A ring of 13 squares around 1/2 of a flux quantum

A B C D ·
E ○ F G H
I J K L M

A flux f = 1/2 threads the hole ○, and the lettered unit squares are field-free, with Neumann walls. Bound the lowest eigenvalue λ₁ of the continuum magnetic Laplacian.

Bounds, including those on the difference between two levels, are rounded outwards (lower ones down, upper ones up). Gaps and that difference come from the printed bounds.

For an upper bound, let ψ have constant modulus, and let its phase change only across the strips from the hole to the outside: B, E and J of length 1; FGH of length 3. They add like resistors, to Σ1/length = 10/3, so λ₁ ≤ π²/(13×10/3) ≤ 0.228.

From below, split ψ into its means on the squares and a remainder, which costs at least π². That gives 1/λ₁ ≤ 1/a + 1/π², where a is the lowest level of the squares' graph Laplacian, with the phase π on IJ. Less 0.0649, that matrix has these Gaussian pivots:

square | neighbours | diagonal | pivot
A | B E | 1.9351 | 1.935
B | A C | 1.9351 | 1.418
C | B D F | 2.9351 | 2.230
D | C G | 1.9351 | 1.487
E | A I | 1.9351 | 1.153
F | C G K | 2.9351 | 2.312
G | D F H L | 3.9351 | 2.496
H | G M | 1.9351 | 1.534
I | E J | 1.9351 | 1.032
J | I K | 1.9351 | 0.966
K | F J L | 2.9351 | 1.542
L | G K M | 2.9351 | 1.454
M | H L | 1.9351 | 0.00067

All 13 are positive, so a > 0.0649 and λ₁ ≥ 0.0644. On Crouzeix–Raviart triangles of diameter h:

h | edges | Liu's bound | linear Ritz | gap/Ritz | time
1 | 88 | 0.0724 | 0.0911 | 21% | 10 ms
1/2 | 332 | 0.0767 | 0.0843 | 9.0% | 20 ms
1/4 | 1288 | 0.0787 | 0.0818 | 3.8% | 40 ms
1/8 | 5072 | 0.0795 | 0.0808 | 1.6% | 0.1 s

Given Liu's bound on a higher level, Lehmann–Goerisch with quartic elements encloses two.

f | graph bound | given | λ₁ | λ₂ | strips' bound
1/12 | 0.00286 | λ₃ ≥ 0.799 | 0.003610 to 0.003611 | 0.3515 to 0.3516 | π²/1560 ≤ 0.00633
1/6 | 0.0112 | λ₃ ≥ 0.8 | 0.01418 to 0.01419 | 0.3298 to 0.3299 | π²/390 ≤ 0.0254
1/4 | 0.0245 | λ₃ ≥ 0.8 | 0.03080 to 0.03081 | 0.2989 to 0.2990 | 3π²/520 ≤ 0.0570
1/3 | 0.0410 | λ₃ ≥ 0.801 | 0.05138 to 0.05140 | 0.2647 to 0.2648 | 2π²/195 ≤ 0.102
5/12 | 0.0570 | λ₃ ≥ 0.801 | 0.07110 to 0.07111 | 0.2355 to 0.2356 | 5π²/312 ≤ 0.159
1/2 | 0.0644 | λ₃ ≥ 0.801 | 0.08016 to 0.08017 | 0.2231 to 0.2232 | 3π²/130 ≤ 0.228

At f = 1/2 they avoid crossing by 0.142 to 0.144, and the lower quartic state has these probabilities, in percent and uncertified:

 1.0  3.8  8.3 11.1    ·
 0.1    ○  9.3 12.0 14.0
 1.2  4.1  8.7 12.2 14.2